Lattice gas on the Cairo pentagonal lattice, with a hard core, V₃, V₄ and ε_A

The infinite Cairo pentagonal lattice has sites (0,0), (4,4) of type A and (1,−3), (−3,−1), (3,1), (−1,3) of type B, repeated with periods (8,0) and (0,8), with metric R² = x² + y². Each site has an occupation n = 0 or 1, and H = Σ V nᵢnⱼ, counting each pair once, with couplings labelled by symmetry class. No two particles may form a pair of class 1 or 2. A particle also costs ε_A on type A.

class | R² | example | pairs per site
1 | 8 | (5,−1) to (3,1), B–B | 1/3
2 | 10 | (0,0) to (3,1), A–B | 4/3
3 | 20 | (3,1) to (−1,3), B–B | 4/3
4 | 26 | (0,0) to (1,5), A–B | 4/3

Bound the least energy per site E₀ at each density θ from 0 to close packing, for (V₃, V₄, ε_A) = (6, 3, 1), (3, −2, 0), (5, 1, 5) and (8, −2, 3).

With spatial averages θ = ⟨n⟩ and P = ⟨nᵢnⱼ⟩, the energy per site is E = (4/3)V₃P₃ + (4/3)V₄P₄ + (1/3)ε_A θ_A. An inequality that holds in every state of a small cluster can be averaged over all the cluster's symmetry images. That makes it a linear constraint on these moments in any configuration, periodic or not. Below, a, b, c, … are the values on a cluster's sites, in order, and brackets give the classes of their pairs. Coexisting domains of two structures attain the chord between their points (θ, E). Kanamori's method proves a chord to be E₀ by writing E minus the chord as a sum of nonnegative terms. Overall θ = (θ_A + 2θ_B)/3.

For (6, 3, 1), E = (1/3)θ_A + 8P₃ + 4P₄. A search of periodic cells suggests these structures, with moments (θ_A, θ_B, P₃, P₄):
I: the empty lattice; (0, 0, 0, 0); θ = 0, E = 0
II: particles only where y ≡ 1 mod 6 (18-site cell); (0, 1/3, 0, 0); θ = 2/9, E = 0
III: particles on type A and vacancies on type B; (1, 0, 0, 0); θ = 1/3, E = 1/3
IV: particles only at (1,−3), (5,−1), (−5,1), (−1,3), (4,4), with periods (8,8), (8,−8) (12-site cell); (1/4, 1/2, 1/4, 1/4); θ = 5/12, E = 37/12

Chord I–II is exact, as E = (1/3)θ_A + 8P₃ + 4P₄ ≥ 0.
On the 4-site cluster a (0,0), b (3,1), c (−1,3), d (1,5) [types ABBB; ab, ac, cd excluded; bc, bd in class 3; ad in 4], the integer N = a+b+c+d has ⟨N⟩ = θ_A + 3θ_B and ⟨N²⟩ = θ_A + 3θ_B + 4P₃ + 2P₄, so (N−1)(N−2) ≥ 0 gives L₁ = 1 − θ_A − 3θ_B + 2P₃ + P₄ ≥ 0.
Chord II–III is exact, as E − (3θ − 2/3) = (2/3)L₁ + (20/3)P₃ + (10/3)P₄ ≥ 0.
On the triangle a (3,1), b (−1,3), c (1,5) [types BBB; bc excluded; ab, ac in 3], (b+c−a)(b+c−a−1) ≥ 0 gives L₂ = θ_B − 2P₃ ≥ 0.
On (0,0), (3,1), (1,5) [types ABB; ab excluded; bc in 3; ac in 4], (a+b−c)(a+b−c−1) ≥ 0 gives L₃ = θ_B − P₃ − P₄ ≥ 0.
Chord III–IV is exact, as E − (33θ − 32/3) = (32/3)L₁ + (10/3)L₂ + (20/3)L₃ ≥ 0.
On (0,0), (1,5) [types AB; in class 4], L₄ = ⟨a(1−b)⟩ = θ_A − P₄ ≥ 0.
Also 5/12 − θ = (5/12)L₁ + (1/4)L₂ + (1/3)L₃ + (1/12)L₄, so IV is close-packed.

So at chemical potential μ the ground state has θ = 2/9 for 0 < μ < 3 and θ = 1/3 for 3 < μ < 33. A linear program at fixed θ also bounds E₀, starting from the range that the one-site moments leave each term alone (Fréchet's inequalities). The table gives its bound at the θ of II, III and IV as larger clusters are admitted, and the worst gap there, relative to |E| = 37/12 of IV.

θ | 2/9 | 1/3 | 5/12 | gap
each term alone (Fréchet) | 0 | 0 | 1/12 | 97%
plus L on ≤ 3 sites | 0 | 0 | 1/12 | 97%
plus L on ≤ 4 sites | 0 | 1/3 | 37/12 | 0

For (3, −2, 0), E = 4P₃ − (8/3)P₄. The candidates are:
I: θ = 0, E = 0
V: particles only where x + y ≡ 0, 6, 10 mod 16 (12-site cell); (1/2, 1/4, 0, 1/4); θ = 1/3, E = −2/3
IV: θ = 5/12, E = 1/3

On a (0,0), b (5,−1), c (4,4), d (−1,3) [types ABAB; da excluded; ab, bc, cd in 4], one of a = b, b = c, c = d, d ≠ a must fail. Their failure rates obey 3(θ_A + θ_B − 2P₄) + (1 − θ_A − θ_B) ≥ 1, or L₅ = θ_A + θ_B − 3P₄ ≥ 0.
Chord I–V is exact, as E + 2θ = (2/3)L₃ + (2/3)L₅ + (14/3)P₃ ≥ 0.
Chord V–IV is exact, as E − (12θ − 14/3) = (14/3)L₁ + (16/3)L₃ + (2/3)L₅ ≥ 0.
So θ = 1/3 for −2 < μ < 12. At θ = 1/3 the linear program's bound, with Fréchet's inequalities always kept, drops from −2/3 to −8/9 without L₅. No other single L matters there.

For (5, 1, 5), E = (5/3)θ_A + (20/3)P₃ + (4/3)P₄. The candidates are:
I: θ = 0, E = 0
II: θ = 2/9, E = 0
V: θ = 1/3, E = 7/6
IV: θ = 5/12, E = 29/12

Chord I–II is exact, as E = (5/3)θ_A + (20/3)P₃ + (4/3)P₄ ≥ 0.
On a (−5,1), b (3,1), c (−1,3), d (1,5) [types BBBB; cd excluded; ac, bc, bd in 3; ad in a further class 7, with R² = 52; ab in a further class 9, with R² = 64], N = a+b+c+d has ⟨N⟩ = 4θ_B and ⟨N²⟩ = 4θ_B + 6P₃ + 2P₇ + 2P₉, so (N−1)(N−2) ≥ 0 gives 1 − 4θ_B + 3P₃ + P₇ + P₉ ≥ 0. On a (1,−3), b (0,0), c (−5,1), d (3,1) [types BABB; ab, bd excluded; ad in 3; bc in 4; ac in 7; cd in 9], N = a+b−c+d has ⟨N⟩ = θ_A + θ_B and ⟨N²⟩ = θ_A + 3θ_B + 2P₃ − 2P₄ − 2P₇ − 2P₉, so N(N−1) ≥ 0 gives θ_B + P₃ − P₄ − P₇ − P₉ ≥ 0. Adding these two cancels P₇ and P₉ and leaves L₆ = 1 − 3θ_B + 4P₃ − P₄ ≥ 0.
Chord II–V is exact, as E − ((21/2)θ − 7/3) = (11/6)L₁ + (1/2)L₆ + P₃ ≥ 0.
Chord V–IV is exact, as E − (15θ − 23/6) = (23/6)L₁ + L₃ + (1/2)L₅ ≥ 0.
So θ = 2/9 for 0 < μ < 21/2 and θ = 1/3 for 21/2 < μ < 15. At θ = 5/12 the linear program's bound drops from 29/12 to 35/36 without L₁ and 55/24 without L₃. No other single L matters there.

For (8, −2, 3), E = θ_A + (32/3)P₃ − (8/3)P₄. The candidates are:
I: θ = 0, E = 0
VI: particles only at (5,−1), (−1,3), (4,4), (9,5), (3,9), with periods (16,0), (0,16) (24-site cell); (1/8, 1/4, 0, 1/8); θ = 5/24, E = −5/24
VII: particles only at (5,−9), (−1,−5), (4,−4), (9,−3), (0,0), (−13,1), (−5,1), (7,3), (12,4), (1,5), (11,9), (−1,11), (5,15), (0,16), (1,21), with periods (16,−16), (24,16) (60-site cell); (1/5, 11/40, 0, 3/20); θ = 1/4, E = −1/5
V: θ = 1/3, E = −1/6
IV: θ = 5/12, E = 9/4

Chord I–VI is exact, as E + θ = (2/3)L₄ + (2/3)L₅ + (32/3)P₃ ≥ 0.
On a (4,−4), b (1,−3), c (−3,−1), d (5,−1), e (0,0), f (8,0), g (−5,1), k (3,1), l (−1,3), m (7,3), o (−4,4), p (4,4), r (−7,5), s (1,5), t (−3,7), u (5,7), v (0,8), w (3,9), β (−1,11) [types ABBBAABBBBAABBBBABB], add these lines, whose means follow the arrows:
  3(e + p) + o + v → 8θ_A
  2k + c + u − 2(l + s + t) → −2θ_B
  2(kl + ks + lt + rt + st + tβ) + cl + gl + su + sw → 16P₃
  −(de + dp + lv + os) − 2(ak + co + eg + es + fk + lp + pw + uv) → −20P₄
  2af − (eo + pv) → 0, in a further class 5, with R² = 32
  gt + tw − (ck + ku) → 0, in a further class 6, with R² = 40
  cs + dl + ds + gs + lu + lw − (bg + mw) − 2(cr + uβ) → 0, in class 7
  2(ac + fu) − (et + ko + kv + pt) → 0, in a further class 8, with R² = 58
Over 7,989 allowed states the least sum is −2, so L₇ = 1 + 4θ_A − θ_B + 8P₃ − 10P₄ ≥ 0.
Chord VI–VII is not proved: E − ((1/5)θ − 4/15) = (2/5)L₅ + (2/15)L₆ + (2/15)L₇ + (136/15)P₃ ≥ 0 falls 1/60 short.
Chord VII–V is not proved: E − ((2/5)θ − 53/165) = (29/55)L₅ + (13/55)L₆ + (14/165)L₇ + (1492/165)P₃ ≥ 0 falls 7/330 short, at moments (3/11, 3/11, 0, 2/11) for which no structure was found.
Chord V–IV is exact, as E − (29θ − 59/6) = (59/6)L₁ + 9L₃ + (7/6)L₅ ≥ 0.
At θ = 5/12 the linear program's bound drops from 9/4 to 1/12 without L₁ and 9/8 without L₃. No other single L matters there.

The searches whose results were kept took 0.8 s.